Weighted clusters for the spin-1/2 XXZ model in a field on the stacked deltoidal trihexagonal lattice, J = (1, 1, 1, 1, 1), Δ = 0.5, h = 0.8

Spins 1/2 sit on the infinite stacked deltoidal trihexagonal lattice (identical layers directly above each other). Its 3D cell has six sites (A, B1 to B3, C1, C2), and B1(−1,1,0) is B1 shifted by (−1,1,0) cells. Each cell's 18 bonds form five symmetry classes:
class 1, J₁ = 1: A–B1, A–B1(−1,1,0), A–B2, A–B2(−1,0,0), A–B3, A–B3(0,1,0) (in a layer, making sheets)
class 2, J₂ = 1: B1–C1, B1–C2, B2–C1(0,1,0), B2–C2, B3–C1, B3–C2(−1,0,0) (in a layer, making sheets)
class 3, J₃ = 1: B1–B1(0,0,1), B2–B2(0,0,1), B3–B3(0,0,1) (between layers, making chains)
class 4, J₄ = 1: A–A(0,0,1) (between layers, making chains)
class 5, J₅ = 1: C1–C1(0,0,1), C2–C2(0,0,1) (between layers, making chains)
H = Σ J (SˣᵢSˣⱼ + SʸᵢSʸⱼ + Δ SᶻᵢSᶻⱼ) − h Σ Sᶻᵢ counts each bond once, with Δ = 0.5, h = 0.8 and ħ = 1. Bound the ground-state energy per site, e.

Bounds are rounded outwards (lower ones down, upper ones up), and the levels in the term-by-term sum down. Unless stated otherwise, gaps and percentages come from the printed numbers.

Let t₁, t₂, t₃, t₄, t₅ be the means of ⟨SˣSˣ + SʸSʸ⟩ over each class, z₁, z₂, z₃, z₄, z₅ those of ⟨SᶻSᶻ⟩ over each class and m(A), m(B), m(C) those of ⟨Sᶻ⟩ over each letter's sites. Then e = t₁ + t₂ + 0.5 t₃ + (1/6)t₄ + (1/3)t₅ + 0.5 z₁ + 0.5 z₂ + 0.25 z₃ + (1/12)z₄ + (1/6)z₅ − (2/15)m(A) − 0.4 m(B) − (4/15)m(C). Let each bond take the field 0.1 |J| from an A site, (2/15)|J| from a B site and 0.16 |J| from a C site. One bond splits by its total Sᶻ, with levels −0.125 ± √(0.5² + (1/60)²), 1/120, 29/120 in class 1; −0.125 ± √(0.5² + (1/75)²), −13/600, 163/600 in class 2; −0.625, 0.375, −1/120, 31/120 in class 3; −0.625, 0.375, 0.025, 0.225 in class 4; −0.625, 0.375, −0.035, 0.285 in class 5. Term by term, e ≥ −0.6253 − 0.6252 − 0.625 = −1.8755.

Any state bounds e from above. These repeat a unit along the given cell vectors, perhaps with commuting or disjoint gates on top, so that interval arithmetic can evaluate them on the infinite lattice.
optimized unit | repeated by | e ≤
twelve unentangled spins | (1,0,0) (0,1,0) (0,0,2) | −0.7866
twelve spins with 36 commuting gates exp(−iθSᶻSᶻ), one a bond, in local axes | (1,0,0) (0,1,0) (0,0,2) | −0.8599
one 12-site cluster | (1,0,0) (0,1,0) (0,0,2) | −0.8309
one 12-site cluster joined by three 4-site gates | (1,0,0) (0,1,0) (0,0,2) | −0.8575

For Anderson's cluster bound, spread one cell's total couplings, 6 for t₁, 6 for t₂, 3 for t₃, 1 for t₄, 2 for t₅, 3 for z₁, 3 for z₂, 1.5 for z₃, 0.5 for z₄, 1 for z₅, −0.8 for m(A), −2.4 for m(B) and −1.6 for m(C), over the matching terms in a cluster, to make an operator W. Averaged over its symmetry copies, ⟨W⟩ = 6e in the ground state, so e ≥ λ/6 for its lowest eigenvalue λ. The weights can be tuned, and other terms added with weights that cancel over equivalent places, since neither changes that average. These are four of 28 clusters tried with tuned weights, each the best trade-off of bound and simplicity in its size range, except III, picked as a weaker contrast:
I, a class-3 bond with eight of its ten neighbours: B1, B1(0,0,1), C1, C2, C1(0,0,1), C2(0,0,1), A, A(0,0,1), A(1,−1,0), A(1,−1,1)
II, a class-3 bond with its ten neighbours: B1, B1(0,0,1), B1(0,0,−1), B1(0,0,2), C1, C2, C1(0,0,1), C2(0,0,1), A, A(0,0,1), A(1,−1,0), A(1,−1,1)
III, a square with six of its 14 neighbours and two further sites: B1, C1, C1(0,0,1), B1(0,0,1), C2, C2(0,0,1), B3, B2(0,−1,0), B3(0,0,1), B2(0,−1,1), A(0,−1,0), A(0,−1,1)
IV, a square with ten of its 20 neighbours: A, B1, B1(0,0,1), A(0,0,1), A(0,0,−1), A(0,0,2), B1(0,0,−1), B1(0,0,2), A(1,−1,0), A(1,−1,1), C1, C2, C1(0,0,1), C2(0,0,1)

The table has certified lower bounds on e, with the number of free weights in brackets. The gap is from a row's best bound to the best trial state's energy, relative to that energy's magnitude, 0.8599.
cluster | sites | bonds by class | equal weights | tuned weights | added pair terms | added three-site terms | gap | seconds
I | 10 | 4+4+1+2+2 | −0.9826 | none free | none free | none free | 14% | 0.9
II | 12 | 4+4+3+2+2 | −1.0106 | −0.9630 (3) | −0.9594 (7) | −0.9591 (28) | 12% | 8
III | 12 | 4+8+3+1+2 | −1.0363 | −1.0111 (10) | −0.9991 (18) | −0.9969 (73) | 16% | 14
IV | 14 | 6+4+3+4+2 | −1.0170 | −0.9549 (13) | −0.9484 (35) | not run | 10% | 21
On IV, tuned weights close 40% of the gap from −1.0170 and added pair terms 4.1%. The 10 sites of I beat the 12 of III by 0.0143.

Number the sites of II from 1 to 12. Each row's terms share its weight evenly.
for | terms | equal weight | mean in a ground state of that W | tuned weight
t₁ | 1–9, 1–11, 2–10, 2–12 | 6 | −0.289 | 6
t₂ | 1–5, 1–6, 2–7, 2–8 | 6 | −0.260 | 6
t₃ | 1–2 | 1 | −0.210 | 2.25
t₃ | 1–3, 2–4 | 2 | −0.187 | 0.75
t₄ | 9–10, 11–12 | 1 | −0.323 | 1
t₅ | 5–7, 6–8 | 2 | −0.361 | 2
z₁ | 1–9, 1–11, 2–10, 2–12 | 3 | −0.070 | 3
z₂ | 1–5, 1–6, 2–7, 2–8 | 3 | −0.059 | 3
z₃ | 1–2 | 0.5 | −0.028 | −0.22
z₃ | 1–3, 2–4 | 1 | −0.019 | 1.72
z₄ | 9–10, 11–12 | 0.5 | −0.093 | 0.5
z₅ | 5–7, 6–8 | 1 | −0.125 | 1
m(A) | 9, 10, 11, 12 | −0.8 | 0.012 | −0.8
m(B) | 1, 2 | −1.2 | 0.007 | −2.26
m(B) | 3, 4 | −1.2 | 0.381 | −0.14
m(C) | 5, 6, 7, 8 | −1.6 | 0.044 | −1.6
Equal weights let m(B) be 0.007 on site 1 but 0.381 on the equivalent site 3. Tuning gives these two terms the weights −1.1 and −0.070, and both means become 0.076 in a mixture of the tuned W's lowest states. For total Sᶻ = −1, 0, 1, 2, 3, W's lowest levels are −5.6639, −5.7769, −5.7782, −5.6874, −5.3438, and no other sector goes below the least of them. With these rounded weights, interval Cholesky factorization proves W ≥ −5.7783, so e ≥ −0.9631. The table's −0.9630 comes from a separate certificate, with the weights tuned to seven decimals.

That optimum still tells apart operators that the lattice makes equivalent. Added terms equalize the sets (a), (b) and (c) in turn, each the best of up to four tried, using three of the four further free weights.
set | added terms | mean just before its turn | weight
(a) | Sᶻ₂Sᶻ₉, Sᶻ₁Sᶻ₁₀, Sᶻ₂Sᶻ₁₁, Sᶻ₁Sᶻ₁₂ | 0.010 | 1.5
(a) | Sᶻ₃Sᶻ₉, Sᶻ₄Sᶻ₁₀, Sᶻ₃Sᶻ₁₁, Sᶻ₄Sᶻ₁₂ | −0.006 | −1.5
(b) | Sᶻ₁Sᶻ₇, Sᶻ₁Sᶻ₈, Sᶻ₂Sᶻ₅, Sᶻ₂Sᶻ₆ | 0.015 | 1.9
(b) | Sᶻ₃Sᶻ₅, Sᶻ₃Sᶻ₆, Sᶻ₄Sᶻ₇, Sᶻ₄Sᶻ₈ | −0.003 | −1.9
(c) | SˣSˣ + SʸSʸ on 1–7, 1–8, 2–5, 2–6 | 0.214 | 0.7
(c) | SˣSˣ + SʸSʸ on 3–5, 3–6, 4–7, 4–8 | 0.210 | −0.7
The 16 earlier weights are now 6, 6, 1.1, 1.9, 1, 2, 3, 3, 1.6, −0.1, 0.5, 1, −0.8, −2.5, 0.1, −1.6. With this rounding, W ≥ −5.7573, so e ≥ −0.9596, a gain of 0.0035. With unrounded weights, the three steps bring 32%, 62% and 6% of the gain. The table's −0.9594 comes from a separate certificate, with all seven free weights tuned to seven decimals.

The best lower bound is the table's entry for IV with added pair terms, whose certificate isn't printed. So −0.9484 ≤ e ≤ −0.8599, which is 0.0733 to 0.1618 below the unentangled state's −0.7866.
uncertified mean | optimum of cluster IV | best trial state | difference × coefficient in e
t₁ | −0.2891 | −0.2510 | 0.0381
t₂ | −0.2544 | −0.2547 | −0.0003
t₃ | −0.2270 | −0.2540 | −0.0135
t₄ | −0.2736 | −0.2495 | 0.0040
t₅ | −0.3392 | −0.2563 | 0.0276
z₁ | −0.0578 | −0.0229 | 0.0175
z₂ | −0.0429 | −0.0264 | 0.0083
z₃ | −0.0245 | −0.0251 | −0.0002
z₄ | −0.0430 | −0.0211 | 0.0018
z₅ | −0.1028 | −0.0280 | 0.0125
m(A) | 0.0521 | 0.0520 | 0.00001
m(B) | 0.0733 | 0.0780 | −0.0019
m(C) | 0.0722 | 0.0928 | −0.0055
The last column adds up to 0.0884, which differs from cluster IV's gap of 0.0885 owing to rounding.

Retuning cluster II, without added terms, at other values of h gives these bounds, beside some of its uncertified means:
h | e ≥ | m(A) | m(B) | m(C)
0.2 | −0.9397 | −0.01 | 0.02 | 0.01
0.4 | −0.9435 | 0.01 | 0.04 | 0.03
0.6 | −0.9511 | 0.03 | 0.06 | 0.05
1 | −0.9793 | 0.06 | 0.09 | 0.09
1.2 | −0.9975 | 0.06 | 0.11 | 0.10
1.6 | −1.0453 | 0.10 | 0.15 | 0.16
Used as a trial state at another h, the original ground state has energy e + (−(1/6)m(A) − 0.5 m(B) − (1/3)m(C))(h − 0.8), which can't be below that row's bound. Since e ≤ −0.8599, h = 1.6 gives (1/6)m(A) + 0.5 m(B) + (1/3)m(C) ≤ (−1.0453 + 0.8599)/(−0.8) ≤ 0.232 and h = 0.2 gives (1/6)m(A) + 0.5 m(B) + (1/3)m(C) ≥ (−0.9397 + 0.8599)/0.6 ≥ −0.133.